The magnetization curve of the spin-½ Heisenberg Lieb ladder

Each cell n ∈ ℤ has spins aₙ, bₙ, cₙ, dₙ and fₙ of length ½ (ħ = 1), and

H = H₀ − h Sᶻ_total, with H₀ = Σₙ [aₙ·dₙ + dₙ·aₙ₊₁ + cₙ·fₙ + fₙ·cₙ₊₁ + 0.5 (aₙ·bₙ + bₙ·cₙ)].

Bound M, the ground state's Sᶻ per cell, for h ≥ 0.

Bounds on energies, M and h are rounded outwards (lower ones down, upper ones up). Widths come from the printed bounds.

Let e(h) be the ground-state energy per cell. At h = 1, the translates of

K = a₂·d₂ + d₁·a₂ + c₁·f₁ + f₁·c₂ + 0.5 a₂·b₂ + 0.5 b₂·c₂ − aᶻ₂ − bᶻ₂ − 0.4 cᶻ₁ − 0.6 cᶻ₂ − 0.5 dᶻ₁ − 0.5 dᶻ₂ − fᶻ₁

add up to H. The lowest sectors of K begin at −2.358 for total Sᶻ = −½ (35 states), −2.768 for ½ (35), −2.9032 for 3/2 (21) and −2.126 for 5/2 (7). So e(1) ≥ −2.904.

Below, L ≤ e comes in the same way from clusters of up to eleven spins, with optimized weights. These are separate certificates, which are not printed, and L(1) = −2.654 improves on the bound from K. A matrix-product state with ⟨H₀⟩ ≤ ε and magnetization m (both rounded safely) gives e ≤ U = ε − hm, rounded up. Reversing all spins shows that M ≥ 0 for h > 0. A ground state at h is a trial state at h′, so (h′ − h)M ≤ U(h) − L(h′), and the best h′ on each side gives the last column. A cluster certificate proves M = 2.5 for h > 2.176.

h | ε | m | U | L | proved M
0 | −1.9771 | 0.5 | −1.9771 | −2.092 | within ±0.66
0.2 | −1.9771 | 0.5 | −2.0771 | −2.172 | 0 to 0.71
0.4 | −1.9771 | 0.5 | −2.1771 | −2.27 | 0.21 to 0.80
0.6 | −1.9771 | 0.5 | −2.2771 | −2.374 | 0.30 to 0.93
0.8 | −1.8579 | 0.6673 | −2.3917 | −2.502 | 0.37 to 1.09
1 | −1.7017 | 0.8408 | −2.5425 | −2.654 | 0.46 to 1.24
1.2 | −1.523 | 1.0035 | −2.7272 | −2.833 | 0.58 to 1.39
1.4 | −1.3123 | 1.1654 | −2.9438 | −3.04 | 0.73 to 1.57
1.6 | −1.0453 | 1.3431 | −3.1942 | −3.282 | 0.90 to 1.74
1.8 | −0.6824 | 1.5561 | −3.4833 | −3.568 | 1.10 to 1.92
2 | −0.1153 | 1.8534 | −3.8221 | −3.888 | 1.35 to 2.14
2.2 | 1.25 | 2.5 | −4.25 | −4.25 | 2.5

The trial states stay at m ≈ 1/2 (1/5 of saturation) from h = 0 to 0.6, but with U − L up to 0.1149 there, M is held only loosely. The trial state at h = 0 has, averaged over n, ⟨aᶻₙ⟩ = −0.257, ⟨bᶻₙ⟩ = 0.421, ⟨cᶻₙ⟩ = −0.257, ⟨dᶻₙ⟩ = 0.296, ⟨fᶻₙ⟩ = 0.296, ⟨aₙ·dₙ⟩ = −0.419, ⟨dₙ·aₙ₊₁⟩ = −0.419, ⟨cₙ·fₙ⟩ = −0.419, ⟨fₙ·cₙ₊₁⟩ = −0.419, ⟨aₙ·bₙ⟩ = −0.300 and ⟨bₙ·cₙ⟩ = −0.300.

At h = 0.4, the rows 0 and 1 give (−2.092 + 2.1771)/0.4 ≤ M ≤ (−2.1771 + 2.654)/0.6. That interval depends on the cluster (a run of sites in the order a₁, b₁, c₁, d₁, f₁, a₂, …) as follows.

best of up to three clusters of each length, by the sum of both L | L(0) | L(1) | M(0.4) | width, as a part of saturation | time
d₁…f₂ | −2.16 | −2.982 | 0.04 to 1.35 | 52% | 0.07 s
c₁…f₂ | −2.148 | −2.821 | 0.07 to 1.08 | 40% | 0.1 s
c₁…a₃ | −2.14 | −2.67 | 0.09 to 0.83 | 30% | 0.2 s
a₁…f₂ | −2.134 | −2.669 | 0.10 to 0.82 | 29% | 0.4 s
first table (up to 11 spins) | −2.092 | −2.654 | 0.21 to 0.80 | 24% | 0.9 s

The rounded table can't prove an exactly flat plateau, but it limits how wide one can be. A state of magnetization M has ⟨H₀⟩ ≥ L + hM for every row of the first table. To be a ground state it must lie at or below every trial energy, which is possible only between the fields listed here for chosen values of M.

M | ⟨H₀⟩ ≥ | lowest h | highest h
1/2 | −2.07 | 0 | (−1.7017 + 2.07)/(0.8408 − 0.5) ≤ 1.09
3/2 | −0.868 | (−0.868 + 1.3123)/(1.5 − 1.1654) ≥ 1.32 | (1.25 + 0.868)/(2.5 − 1.5) ≤ 2.12